Closing an energy window from both sides: 9 electrons in 8 orbitals of the radical C#C[SiH]N with the three bonds at Si each 8° out of plane

The radical C₂H₄NSi (SMILES C#C[SiH]N, with its heavy atoms numbered from the left), with the three bonds at Si each 8° out of plane. Bond lengths in Å: C1–C2 1.21; Si–N 1.72; Si–H6 1.45. We keep 9 electrons in 8 localized ROHF/6-31G orbitals of the doublet, and freeze the other 28. Filled in the mean field: 1 = σ(Si–N), 2 = σ(Si–H6), 3 = sp(N), 4 = π(C1–C2). Half filled: 5 = sp(Si). Empty: 6 = π*(C1–C2), 7 = σ*(Si–N), 8 = σ*(Si–H6).

H = Σ h_pq E_pq + ½ Σ (pq|rs)(E_pq E_rs − δ_qr E_ps), where E_pq = a_p†a_q + b_p†b_q, and a and b annihilate up and down electrons. Our bounds are for this finite model, defined by these rounded integrals, with h_pq = h_qp, (pq|rs) = (qp|rs) = (rs|pq) and all others zero. Repulsion integrals under 15 were replaced by their mean field. All energies are in millihartree.
h11 = −3677, h22 = −2782, h33 = −3066, h44 = −2065, h55 = −2384, h66 = −1727, h77 = −2551, h88 = −2205, h12 = −81, h13 = −111, h14 = −3, h15 = 51, h17 = 214, h18 = 36, h23 = −23, h24 = −1, h25 = −27, h27 = −130, h28 = −148, h34 = −6, h35 = 85, h38 = 73, h45 = −142, h46 = 183, h56 = −132, h57 = −86, h58 = −38, h67 = −18, h68 = −28, h78 = −151
(11|11) = 689, (11|22) = 273, (11|33) = 532, (11|44) = 171, (11|55) = 302, (11|66) = 179, (11|77) = 501, (11|88) = 302, (22|22) = 568, (22|33) = 222, (22|44) = 174, (22|55) = 304, (22|66) = 183, (22|77) = 308, (22|88) = 511, (33|33) = 636, (33|44) = 144, (33|55) = 245, (33|66) = 151, (33|77) = 405, (33|88) = 245, (44|44) = 459, (44|55) = 224, (44|66) = 468, (44|77) = 196, (44|88) = 189, (55|55) = 369, (55|66) = 234, (55|77) = 314, (55|88) = 306, (66|66) = 502, (66|77) = 205, (66|88) = 198, (77|77) = 430, (77|88) = 320, (88|88) = 497
(13|13) = 55, (17|17) = 110, (25|25) = 25, (27|27) = 22, (28|28) = 124, (37|37) = 18, (45|45) = 22, (46|46) = 130, (56|56) = 25, (57|57) = 24, (58|58) = 23, (78|78) = 26
(11|15) = −22, (11|17) = −119, (11|18) = −31, (11|27) = 36, (11|28) = 46, (11|35) = −23, (11|38) = −19, (11|45) = 27, (11|46) = −24, (11|56) = 36, (11|57) = 38, (11|78) = 50, (22|17) = 36, (22|18) = 34, (22|28) = −74, (22|45) = 29, (22|46) = −26, (22|56) = 35, (22|57) = −16, (22|58) = 29, (33|13) = 40, (33|15) = −23, (33|17) = −124, (33|18) = −30, (33|27) = 29, (33|28) = 28, (33|35) = −45, (33|38) = −35, (33|45) = 19, (33|46) = −17, (33|56) = 27, (33|57) = 32, (33|78) = 44, (44|17) = 18, (44|28) = 21, (44|45) = −41, (44|46) = −15, (44|56) = −47, (44|78) = −18, (55|15) = 17, (55|17) = 30, (55|25) = 27, (55|28) = 41, (55|45) = 32, (55|46) = −24, (55|56) = 38, (66|17) = 19, (66|28) = 23, (66|45) = −40, (66|46) = −22, (66|56) = −48, (66|78) = −19, (77|17) = −52, (77|27) = 15, (77|28) = 45, (77|45) = 28, (77|46) = −32, (77|56) = 33, (77|57) = 17, (77|78) = 24, (88|17) = 29, (88|18) = 28, (88|25) = −15, (88|28) = −73, (88|45) = 28, (88|46) = −31, (88|56) = 33, (88|58) = 21
(12|28) = 15, (13|37) = −16, (15|17) = 17, (17|18) = 22, (17|35) = 19, (17|38) = 15, (17|78) = −17, (25|28) = 15, (25|58) = 16, (27|78) = 19, (28|58) = −16, (45|46) = −29, (45|56) = 19, (46|56) = −25

We want a narrow window on the energy E of the lowest doublet. Is the lower bound or the trial state more at fault? The variational 2-RDM (two-electron reduced density matrix) lower bound, or bootstrap, is a semidefinite program. Its unknowns are the one- and two-body moments (expectation values), and it minimizes ⟨H⟩ under conditions that the true state meets. The moments that it finds, the minimizer, need not be those of any state. They can be taken real, and averaged over spin rotations. For an open shell, averaging over rotations makes the program smaller but the bound weaker. We start with the sum rules ⟨N⟩ = 9, ⟨E_pq N⟩ = 9⟨E_pq⟩ and ⟨S²⟩ = ¾, and with ⟨O†O⟩ ≥ 0 for every O that removes two electrons (the P condition), adds two (Q) or moves one (G). At each step we try further conditions, going on to larger ones, up to a limit, if none gains much. We shortlist them by their results, and from that list keep the cheapest that gains at least two thirds as much as the best. We then try some larger trial states, and take the smallest that would gain more than that condition did. As if full CI were out of reach, we allow at most 1999 coefficients.

For orbital 1, say, α1 = a1†a1, β1 = b1†b1, α1′ = 1 − α1, n1 = E11, m1 = 2 − n1, q1 = n1 − 1, S1 is its spin, and z1, s1 and d1 project on zero, single and double occupation. A configuration lists the number of electrons in each orbital. The upper bound comes from a cheap configuration-interaction (CI) trial state, here CI in the configurations 22221000, 22201200, 20221002, 02221020, 22211100, 22202100 and 22210200, at −15196.809. Its main configurations, with their weights rounded down, are 22221000 95.7%, 22201200 2.3%, 20221002 0.75%, 22211100 0.42%, 02221020 0.35%, 22202100 0.22%. We start from the minimizer's likeliest configuration, and add others, now and later, in order of their gains in perturbation theory. Numbers are computed in floating point unless they are called proved. Proved bounds are rounded outwards. Unproved energies and gains can be off by 1 in their last digit, as we round them so that they add up. Working uses the printed numbers, an expectation value given without working uses the unrounded moments, and a 0 may be a small number rounded.

Step 1. P, Q and G give −15205.752, which leaves a gap of 8.943. We show a few of the moments, rounded, in units of 10⁻⁴. We mostly pick ones that differ a lot from the trial state's, or that a test below depends on.
moment | meaning | trial state | minimizer
d7 | σ*(Si–N) doubly occupied | 36 | 60
s5 | sp(Si) singly occupied | 9965 | 9855
m4n6 | holes in π(C1–C2) times electrons in π*(C1–C2) | 1040 | 1175
n7n8 | electrons in σ*(Si–N) times electrons in σ*(Si–H6) | 0 | 143
q5n6 | excess electrons in sp(Si) times electrons in π*(C1–C2) | −2 | −61
S5·S7 | spin correlation of sp(Si) and σ*(Si–N) | 0 | 17
E82² | a pair from σ(Si–H6) to σ*(Si–H6) | −1698 | −1931
Against the trial state, the minimizer changes the terms of H that move no electrons by +15.24. Among the others, it saves most on moving a pair from σ(Si–H6) to σ*(Si–H6) (−2.88), then a pair from π(C1–C2) to π*(C1–C2) (−2.34), then an electron from σ(Si–H6) to σ*(Si–H6) (−2.31).

Erdahl's T1 condition is ⟨O†O + OO†⟩ ≥ 0 for any sum O of products of three annihilators. The three-body terms cancel. T2 is like T1, but for products of a creator followed by two annihilators. The negative eigenvalues of the whole T1 matrix, over spin orbitals, add up to −1605 in those units, with most weight on products of the orbitals 456 (16%), 258 (9%), 157 (5%) and 146 (5%). Those of T2 add up to −6293, led by 6†56 (4%), 6†46 (3%), 4†45 (3%) and 7†28 (2%).

To find the numbered tests, we scan thousands of simple inequalities at the minimizer, and pick a few that it breaks, favouring short ones with a large estimated gain.

(1) An odd number of electrons in π(C1–C2), sp(Si) and π*(C1–C2) leaves a net spin. With Y = m4 − q5 − n6 and T = S4 + S5 + S6, Y + 2Tz is odd, so its square is at least 1, and averaging over rotations gives 3Y² + 4T² ≥ 3.
⟨Y²⟩ = ⟨1 + m4 + n6 + 2 z4 − s5 + 2 d6 − 2 m4q5 − 2 m4n6 + 2 q5n6⟩ = 10000 + 634 + 620 + 2(289) − 9855 + 2(292) − 2(19) − 2(1175) + 2(−61) = 51
⟨T²⟩ = ⟨¾ s4 + ¾ s5 + ¾ s6 + 2 S4·S5 + 2 S4·S6 + 2 S5·S6⟩ = ¾(57) + ¾(9855) + ¾(35) + 2(−7) + 2(13) + 2(−65) ≈ 7342
⟨3Y² + 4T² − 3⟩ = 3(51) + 4(7342) − 30000 = −479, which is impossible. The trial state gives 0.

(2) The spin of sp(Si) can couple to σ*(Si–N) only while that holds one electron, and S5·S7 is −¾ in a singlet and ¼ in a triplet. So S5·S7 ≤ ¼ s7.
⟨¼ s7 − S5·S7⟩ = ¼(19) − 17 = −12.25, which is impossible. The trial state gives 0.

Braces limit O to some orbitals. Three sets in braces give the orbitals for each of O's three factors. Doublet or quartet limits O to that spin. We can ask that a few orbitals have a positive reduced density matrix, with only the electron numbers and spins that the other orbitals can complete. Its higher moments are new unknowns, shared with any other condition on those orbitals.
A condition's cost is its number of Lagrange multipliers: one for an equation or inequality, and r(r + 1)/2 for each spin block with r rows, which makes 6304 for P, Q and G. Its least eigenvalue is that of its matrix at the current minimizer, in the moments' units, with a row for each distinct product of operators. Its gain is the rise in the bound when we add it and solve again. A density matrix has a row for each allowed state. Higher moments are chosen to make the least eigenvalue as large as possible, even where kept conditions share them.
To search for good orbitals for a type of condition, we estimate the gains of many choices, solve with up to three of the most promising, and list the best. Other candidates may just take the orbitals of a numbered test. In all we solve with 12 conditions, and list 8.
condition | cost | least eigenvalue | gain
(1) alone | 1 | – | 0.056
(2) alone | 1 | – | 0.023
density matrix of {5,7} | 15 | −6.7 | 0.029
quartet T2 on {2,5,8} | 45 | −12 | 0.245
(1) for every choice of orbitals | 56 | – | 0.061
T1 on {4,5}{5,6}{4,6,8} | 130 | −67 | 0.576
T1 on {4,5,6,8} | 220 | −68 | 0.590
density matrix of {2,5,7,8} | 944 | −1.2 | 1.579
We keep the density matrix of {2,5,7,8}, and the gap falls to 7.364.

We can also lower the upper bound. The trial state has 8 coefficients, one for each spin-adapted configuration, and we try some with more.
trial state | coefficients | fall in energy
CI with a fixed number of electrons in each group of orbitals (2 in {1,7}, 2 in {2,8}, 3 in {3,5}, 2 in {4,6}) | 152 | −0.159
CI with at most one singly occupied orbital | 280 | 0.935
multireference CISD (up to two electrons moved from 22221000 or 22201200) | 470 | 5.075
CI with at most three singly occupied orbitals | 1400 | 5.083
We move to multireference CISD (up to two electrons moved from 22221000 or 22201200), at −15201.884, and the gap falls to 2.289.

Step 2.
moment | meaning | trial state | minimizer
m4n6 | holes in π(C1–C2) times electrons in π*(C1–C2) | 1091 | 1174
n6n8 | electrons in π*(C1–C2) times electrons in σ*(Si–H6) | 10 | 174
S2·S4 | spin correlation of σ(Si–H6) and π(C1–C2) | 0 | 15
S5·S6 | spin correlation of sp(Si) and π*(C1–C2) | −25 | −73
E64 | an electron from π(C1–C2) to π*(C1–C2) | −34 | −37

The negative eigenvalues of T1 add up to −995, led by 456 (22%), 246 (7%), 248 (6%) and 258 (6%). Those of T2 add up to −3472, led by 6†56 (8%), 6†46 (6%), 4†45 (5%) and 5†46 (4%).

(3) This tests the spins and occupations of π(C1–C2), π*(C1–C2) and σ*(Si–H6) with the T2 operators u = b8†a4b6 and v = b8†b4a6, writing (u,v) for ⟨u†v + vu†⟩.
(u,u) = ⟨α4β6β8′ + α4′β6′β8⟩ = ⟨½ n6 − ¼ m4n6 + ¼ m4n8 − ¼ n6n8 − ⅓ S4·S6 + ⅓ S4·S8 − ⅓ S6·S8⟩ = ½(620) − ¼(1174) + ¼(135) − ¼(174) − ⅓(14) + ⅓(13) − ⅓(4) ≈ 5.1
(v,v) = ⟨β4α6β8′ + β4′α6′β8⟩ = ⟨½ n6 − ¼ m4n6 + ¼ m4n8 − ¼ n6n8 − ⅓ S4·S6 − ⅓ S4·S8 + ⅓ S6·S8⟩ = ½(620) − ¼(1174) + ¼(135) − ¼(174) − ⅓(14) − ⅓(13) + ⅓(4) ≈ −0.9, which is already impossible
(u,v) = ⟨−a4†b6†b4a6⟩ = ⟨⅔ S4·S6⟩ = ⅔(14) ≈ 9.3
For O = u − v, (O,O) = 5.1 + (−0.9) − 2(9.3) = −14.4, which is impossible. The trial state gives 12.8. Mixing in 14.4/27.2 ≈ 53% of the trial state would repair it, so alone it can close at most that much of the gap.

(4) While σ(Si–H6) holds one electron, the other orbitals have spin 0 or 1, to make ½ in all. Then S2·S = ½(S² + S2² − (S − S2)²) is ¾ or −¼. So S2·S ≤ ¾ s2.
⟨S2·S⟩ = ⟨¾ s2 + S1·S2 + S2·S3 + S2·S4 + S2·S5 + S2·S6 + S2·S7 + S2·S8⟩ = ¾(22) + (−1) + 3 + 15 + (−9) + 10 + 0 + 4 = 38.5
⟨¾ s2 − S2·S⟩ = ¾(22) − 38.5 = −22, which is impossible. The trial state gives 4.

We solve with 12 conditions, and list 8.
condition | cost | least eigenvalue | gain
(3) alone | 1 | – | 0.041
(3) with any coefficients | 3 | −7.1 | 0.042
(4) for every choice of orbitals | 8 | – | 0.054
density matrix of {4,5,6} | 105 | −5.9 | 0.557
doublet T1 on {4,6}{3,4,5}{4,5,6} | 136 | −61 | 0.441
T1 on {4,6}{3,5,6}{4,5,6} | 146 | −61 | 0.501
T1 on {4,5,6,8} | 220 | −63 | 0.583
quartet T2 on {4,5,6,8} | 300 | −54 | 0.314
We keep the density matrix of {4,5,6}, and the gap falls to 1.732.

trial state | coefficients | fall in energy
multireference CISD (up to two electrons moved from 22221000, 22201200 or 20221002) | 657 | 0.311
CISDT (up to three electrons moved from 22221000) | 984 | −0.524
CI with at most three singly occupied orbitals | 1400 | 0.008
CISDTQ (up to four electrons moved from 22221000) | 1835 | 0.491
The condition gained more, so the trial state stays.

Step 3.
moment | meaning | trial state | minimizer
m1n7 | holes in σ(Si–N) times electrons in σ*(Si–N) | 175 | 201
m1n8 | holes in σ(Si–N) times electrons in σ*(Si–H6) | 11 | 39
m2n6 | holes in σ(Si–H6) times electrons in π*(C1–C2) | 9 | 146
n6n8 | electrons in π*(C1–C2) times electrons in σ*(Si–H6) | 10 | 157
E82² | a pair from σ(Si–H6) to σ*(Si–H6) | −1783 | −1864
Against the trial state, the minimizer changes the terms of H that move no electrons by +4.29. Among the others, it saves most on moving a pair from σ(Si–H6) to σ*(Si–H6) (−1.01), then a pair from σ(Si–N) to σ*(Si–N) (−0.57), then an electron from π(C1–C2) to π*(C1–C2) (−0.50).

The negative eigenvalues of T1 add up to −785, led by 456 (11%), 258 (7%), 157 (7%) and 248 (6%). Those of T2 add up to −3130, led by 5†46 (3%), 4†45 (3%), 6†56 (3%) and 2†25 (2%).

(5) An odd number of electrons in σ(Si–N), σ*(Si–N) and σ*(Si–H6) leaves a net spin. With Y = m1 − n7 − n8 + 1 and T = S1 + S7 + S8, Y + 2Tz is odd, so 3Y² + 4T² ≥ 3.
⟨Y²⟩ = ⟨1 + 3 m1 − n7 − n8 + 2 z1 + 2 d7 + 2 d8 − 2 m1n7 − 2 m1n8 + 2 n7n8⟩ = 10000 + 3(115) − 119 − 212 + 2(49) + 2(48) + 2(92) − 2(201) − 2(39) + 2(16) = 9944
⟨T²⟩ = ⟨¾ s1 + ¾ s7 + ¾ s8 + 2 S1·S7 + 2 S1·S8 + 2 S7·S8⟩ = ¾(18) + ¾(22) + ¾(27) + 2(−10) + 2(−1) + 2(−3) = 22.25
⟨3Y² + 4T² − 3⟩ = 3(9944) + 4(22.25) − 30000 = −79, which is impossible. The trial state gives 16.9.

(6) This tests the amplitude for moving an electron from σ(Si–N) to σ(Si–H6) with the T1 operators u = a1a7a8 and v = a2a7a8.
(u,u) = ⟨α1α7α8 + α1′α7′α8′⟩ = ⟨½ m1 − ¼ m1n7 − ¼ m1n8 + ¼ n7n8 + ⅓ S1·S7 + ⅓ S1·S8 + ⅓ S7·S8⟩ = ½(115) − ¼(201) − ¼(39) + ¼(16) + ⅓(−10) + ⅓(−1) + ⅓(−3) ≈ −3.2, which is already impossible
(v,v) = ⟨α2α7α8 + α2′α7′α8′⟩ = ⟨½ m2 − ¼ m2n7 − ¼ m2n8 + ¼ n7n8 + ⅓ S2·S7 + ⅓ S2·S8 + ⅓ S7·S8⟩ = ½(209) − ¼(22) − ¼(383) + ¼(16) + ⅓(0) + ⅓(4) + ⅓(−3) ≈ 7.6
(u,v) = ⟨−a2†a1 + a2†a1α7 + a2†a1α8⟩ = ⟨−½ E21 + ⅙ E21n7 + ⅙ E21n8 − ⅙ E71E27 − ⅙ E81E28⟩ = −½(31) + ⅙(16) + ⅙(16) − ⅙(−13) − ⅙(−8) ≈ −6.7
For O = 2u + v, (O,O) = 4(−3.2) + 7.6 + 4(−6.7) = −32, which is impossible. The trial state gives 7.9.

We solve with 18 conditions, and list 9. From a long list like this one we also drop some at random, but never the best of all.
condition | cost | least eigenvalue | gain
(6) with any coefficients | 3 | −6.5 | 0.071
(5) for every choice of orbitals | 56 | – | 0.024
density matrix of {1,7,8} | 105 | −0.24 | 0.036
T1 on {4,5,6,8} | 220 | −18 | 0.064
density matrix of {1,2,5,8} | 944 | −0.42 | 0.291
density matrix of {1,2,7,8} | 944 | −0.22 | 0.282
T1 on {1,5,7}{2,5,7}{1,5,6,8} | 1126 | −9.9 | 0.153
density matrices of {1,2,5,8} and {1,2,7,8} | 1888 | −0.43 | 0.371
T1 on {1,2,3,5,7,8} | 2695 | −15 | 0.421
The last addition has cut the gain of T1 on {4,5,6,8} from 0.583 to 0.064. We keep the density matrix of {1,2,5,8}, and the gap falls to 1.441.

trial state | coefficients | fall in energy
the same CI with 00221022, 20211102, 20202102, 02211120, 02202120, 20210202, 02121021 and 20220012 added | 481 | 0.340
multireference CISD (up to two electrons moved from 22221000, 22201200 or 20221002) | 657 | 0.311
CI with at most three singly occupied orbitals | 1400 | 0.008
CISDTQ (up to four electrons moved from 22221000) | 1835 | 0.491
We move to the same CI with 00221022, 20211102, 20202102, 02211120, 02202120, 20210202, 02121021 and 20220012 added, at −15202.224, and the gap falls to 1.101.

Step 4. The unit is now 10⁻⁵.
moment | meaning | trial state | minimizer
z1 | σ(Si–N) empty | 450 | 477
m2n6 | holes in σ(Si–H6) times electrons in π*(C1–C2) | 112 | 1410
n6n8 | electrons in π*(C1–C2) times electrons in σ*(Si–H6) | 118 | 1508
S1·S5 | spin correlation of σ(Si–N) and sp(Si) | 0 | −95
E71E83 | electrons from σ(Si–N) to σ*(Si–N) and from sp(N) to σ*(Si–H6) | −3302 | −4696

The negative eigenvalues of T1 add up to −7177, led by 456 (12%), 258 (8%), 248 (8%) and 468 (6%). Those of T2 add up to −28453, led by 4†45 (4%), 5†46 (4%), 6†56 (3%) and 8†58 (3%).

(7) The spin of σ(Si–N) can't pair fully with sp(Si) and σ*(Si–N) at once. They have spin j ≤ 1, and its product with a spin ½ is at least −(j + 1)/2. So S1·(S5 + S7) ≥ −s1.
⟨s1 + S1·S5 + S1·S7⟩ = 157 + (−95) + (−105) = −43, which is impossible. The trial state gives 36. So alone it can close at most 43/79 ≈ 54% of the gap.

T2′ extends T2 by letting each of its two squares add its own single annihilators, on any of the same orbitals, to O.
We solve with 14 conditions, and list 9.
condition | cost | least eigenvalue | gain
(7) alone | 1 | – | 0.007
(7) for every choice of orbitals | 168 | – | 0.007
density matrix of {4,5,6,8} | 944 | −8.5 | 0.210
T1 on {1,4,6}{2,4,5,6}{4,5,6,8} | 1516 | −296 | 0.125
T1 on {1,2,3,5,7,8} | 2695 | −64 | 0.203
T1 on {1,2,4,5,6,7,8} | 6958 | −348 | 0.252
T2′ on {4,5,6,7,8} | 10455 | −570 | 0.239
quartet T2 on {1,2,4,5,6,7,8} | 10878 | −311 | 0.230
T2 on {1,2,4,5,6,7,8}†{4,5,6}{4,5,6,7,8} | 12894 | −452 | 0.209
We keep the density matrix of {4,5,6,8}, and the gap falls to 0.891.

trial state | coefficients | fall in energy
the same CI with 20122002, 02122020 and 01221021 added | 485 | 0.042
the same CI with 20122002, 02122020, 01221021, 02210220, 10122012, 01221012, 10221021 and 10221012 added | 494 | 0.082
CISDTQ (up to four electrons moved from 22221000) | 1835 | 0.151
The condition gained more, so the trial state stays.

We stop here, as the program now has too many unknowns.

These four additions cost 2937. Leaving out each addition in turn would lose 0.480, 0.000, 0.204 and 0.210. So the density matrix of {4,5,6} could now be dropped. For comparison, with the last trial state, P, Q and G would leave 1.008 with all of T1 at a cost of 15792, or 0.209 with all of T2′ at a cost of 164856.

For the member of the multiplet with Sz = S, which S₊ annihilates, instead of the average over rotations, P, Q and G alone would cost 18200 and leave an energy gap of 1.591.

For the conditions that we kept, the Lagrange multipliers write H as a constant plus terms with nonnegative expectation values (a sum-of-squares certificate, too long to print). Rounding them and the trial state, checking in exact arithmetic and rounding the result outwards proves −15203.116 ≤ E ≤ −15202.223.
Evaluating the certificate in the trial state shows where the remaining gap is, rounded so as to add up: 0.046 in P, 0.131 in Q, 0.406 in G, 0.169 in the density matrix of {2,5,7,8}, 0.001 in the density matrix of {4,5,6}, 0.099 in the density matrix of {1,2,5,8} and 0.039 in the density matrix of {4,5,6,8}. Full CI, which is affordable here, gives −15202.385, so 0.161 of the gap is the trial state's own error.